Order of two Bloch levels at N in a body-centred cubic lattice with space group Im3̄m

A particle in the infinite continuum has H = −∇² + V, with

V = 2 C₁
C₁ = cos 2x cos y cos z + cyclic

Lengths are in units of a/2π and energies of (2πħ/a)²/2m, for a cube of side a. Reciprocal vectors G = (h, j, l) have integer entries with h + j + l even, and |G|² = h² + j² + l².

At Bloch vector k = (1/2, 1/2, 0), sector A is even under (x, y, z) → (y, x, z), and odd under (−y, −x, z) and (−y, −x, −z). Sector B is even under (−y, −x, z), (y, x, z) and (x, y, −z). Bound their lowest levels, E_A and E_B, and Δ = E_B − E_A. “+ cyclic” adds the two images, under x → y → z → x, of all the terms before it in its sum.

Bounds are rounded outwards (lower ones down, upper ones up), and each term in a sum's upper bound is rounded up. Percentages and bounds on Δ come from the printed numbers.

Term by term V ≥ −(2×3) = −6, and subdividing the cell proves V ≥ v = −3.01.

Sector A has symmetrized waves of kinetic energy 0.5, 2.5, 3.5, …, of which seven are needed.

function | kinetic energy t | mean square
f₁ = sin(x/2 + y/2) | 0.5 | 1/2
f₂ = sin(3x/2 + y/2) cos z + sin(x/2 + 3y/2) cos z | 3.5 | 1/2
f₃ = sin(x/2 + y/2) cos 2z | 4.5 | 1/4
f₄ = sin(3x/2 − y/2) cos 2z − sin(x/2 − 3y/2) cos 2z | 6.5 | 1/2
f₅ = sin(5x/2 − y/2) cos z − sin(x/2 − 5y/2) cos z | 7.5 | 1/2
f₆ = sin(3x/2 + 3y/2) cos 2z | 8.5 | 1/4
f₇ = sin(5x/2 + 3y/2) cos z + sin(3x/2 + 5y/2) cos z | 9.5 | 1/2

C₁f₁ = −(1/4) f₂ − (1/4) f₃ + (1/4) f₄ + (1/4) f₅ + (1/4) f₆ + (1/4) f₇
Vf₁ = −0.5 f₂ − 0.5 f₃ + 0.5 f₄ + 0.5 f₅ + 0.5 f₆ + 0.5 f₇

So f₁ has energy θ = 0.5, and squared couplings (after normalization) w₂ = 0.5² = 0.25, w₃ = 0.5²/2 = 0.125, w₄ = 0.5² = 0.25, w₅ = 0.5² = 0.25, w₆ = 0.5²/2 = 0.125 and w₇ = 0.5² = 0.25. Orthogonal to f₁, H ≥ t + v ≥ 2.5 − 3.01 = −0.51. By the Schur complement, any E below −0.51 with Σ w/(t + v − E) ≤ θ − E is a lower bound. At E = −0.52 the sum is 0.25/1.01 + 0.125/2.01 + 0.25/4.01 + 0.25/5.01 + 0.125/6.01 + 0.25/7.01 ≤ 0.248 + 0.063 + 0.063 + 0.050 + 0.021 + 0.036 = 0.481, and θ − E = 1.02, so E_A ≥ −0.52. Temple's inequality gives nothing from f₁, since −0.51, the bound on the sector's second level, doesn't exceed θ. V averages 0.25 in f₂, so f₁ + u f₂ has energy (0.5 − u + 3.75 u²)/(1 + u²), and u = 0.15 gives E_A ≤ 0.43.

Sector B starts at t = 0.5, 1.5, 2.5, …, of which eight are needed.

function | t | mean square
g₁ = cos(x/2 + y/2) | 0.5 | 1/2
g₂ = cos(3x/2 + y/2) cos z + cos(x/2 + 3y/2) cos z | 3.5 | 1/2
g₃ = cos(x/2 + y/2) cos 2z | 4.5 | 1/4
g₄ = cos(3x/2 − 3y/2) cos z | 5.5 | 1/4
g₅ = cos(3x/2 − y/2) cos 2z + cos(x/2 − 3y/2) cos 2z | 6.5 | 1/2
g₆ = cos(5x/2 − y/2) cos z + cos(x/2 − 5y/2) cos z | 7.5 | 1/2
g₇ = cos(3x/2 + 3y/2) cos 2z | 8.5 | 1/4
g₈ = cos(5x/2 + 3y/2) cos z + cos(3x/2 + 5y/2) cos z | 9.5 | 1/2

C₁g₁ = (1/4) g₂ + (1/4) g₃ + (1/2) g₄ + (1/4) g₅ + (1/4) g₆ + (1/4) g₇ + (1/4) g₈
Vg₁ = 0.5 g₂ + 0.5 g₃ + g₄ + 0.5 g₅ + 0.5 g₆ + 0.5 g₇ + 0.5 g₈

Here θ = 0.5, and w₂ = 0.5² = 0.25, w₃ = 0.5²/2 = 0.125, w₄ = 1²/2 = 0.5, w₅ = 0.5² = 0.25, w₆ = 0.5² = 0.25, w₇ = 0.5²/2 = 0.125 and w₈ = 0.5² = 0.25. E must stay below 1.5 − 3.01 = −1.51. At E = −1.52 the sum is 0.25/2.01 + 0.125/3.01 + 0.5/4.01 + 0.25/5.01 + 0.25/6.01 + 0.125/7.01 + 0.25/8.01 ≤ 0.125 + 0.042 + 0.125 + 0.050 + 0.042 + 0.018 + 0.032 = 0.434, and θ − E = 2.02, so E_B ≥ −1.52. Temple fails, as −1.51 ≤ θ. V averages 0 in g₄, so g₁ + u g₄ has energy (0.5 + u + 2.75 u²)/(1 + 0.5 u²), and u = −0.2 gives E_B ≤ 0.41.

So far −1.95 ≤ Δ ≤ 0.93, which leaves the order open. Now let P project on a sector's n functions of least kinetic energy, listed above or not. Ritz's upper bound ignores the rest. Schur's lower bound keeps the couplings to them, but lowers V to −3.01 among them. Aronszajn's lowers W = V + 3.01 ≥ 0 to WP(PWP)⁻¹PW, and also bounds the second level, which Temple's inequality needs.

sector | n | Ritz (upper) | Schur | Aronszajn | Temple | (upper − best lower)/splitting | time
A | 1 | 0.50 | −0.52 | −0.52 | no bound | 2471% | 4 ms
A | 3 | 0.43 | 0.07 | 0.13 | −0.64 | 727% | 3 ms
A | 7 | 0.35 | 0.18 | 0.20 | −0.09 | 363% | 4 ms
A | 16 | 0.2505 | 0.2468 | 0.2470 | 0.2254 | 8.5% | 5 ms
A | 37 | 0.24760 | 0.24738 | 0.24738 | 0.24519 | 0.53% | 7 ms
A | 84 | 0.24741314 | 0.24741246 | 0.24741246 | 0.24739871 | 0.0016% | 16 ms
B | 1 | 0.50 | −1.52 | −1.52 | no bound | 4893% | 5 ms
B | 3 | 0.50 | −0.42 | −0.18 | −7.91 | 1647% | 5 ms
B | 7 | 0.31 | 0.13 | 0.15 | −0.66 | 388% | 6 ms
B | 16 | 0.2121 | 0.2042 | 0.2047 | 0.1157 | 18% | 7 ms
B | 38 | 0.20645 | 0.20607 | 0.20608 | 0.19865 | 0.90% | 10 ms
B | 85 | 0.2061270 | 0.2061256 | 0.2061256 | 0.2060736 | 0.0034% | 22 ms
B | 189 | 0.20612572 | 0.20612571 | 0.20612570 | 0.20612568 | 2.4×10⁻⁵% | 72 ms

Hence −0.04128743 ≤ Δ ≤ −0.04128674, and B is lower. The table's percentages take the splitting as 0.041287085. Among all the levels at this k (uncertified), E_A is band 2 and E_B is band 1.

First-order perturbation theory gives Δ = 0, missing the splitting. Second order gives 0.5 − 0.25/3 − 0.125/4 − 0.25/6 − 0.25/7 − 0.125/8 − 0.25/9 ≈ 0.264633 for A, which is provably too high, by about 42% of |Δ|. For B it gives 0.5 − 0.25/3 − 0.125/4 − 0.5/5 − 0.25/6 − 0.25/7 − 0.125/8 − 0.25/9 ≈ 0.164633, which is provably too low, by about 100% of |Δ|.

Against E_B ≈ 0.2061, at n = 7 the Ritz value, 0.3074, is 0.1013 too high and the Schur bound, 0.1382, is 0.0679 too low. The omitted part of the state has mean kinetic energy 7.8 and mean potential −0.3 (uncertified), where the bound assumes −3.01. Giving every omitted function the least of their kinetic energies, 6.5, makes the Schur bound 0.0721, which multiplies its error by 2.0. Using the floor −6 instead makes the Schur bound −0.2653, which multiplies its error by 6.9.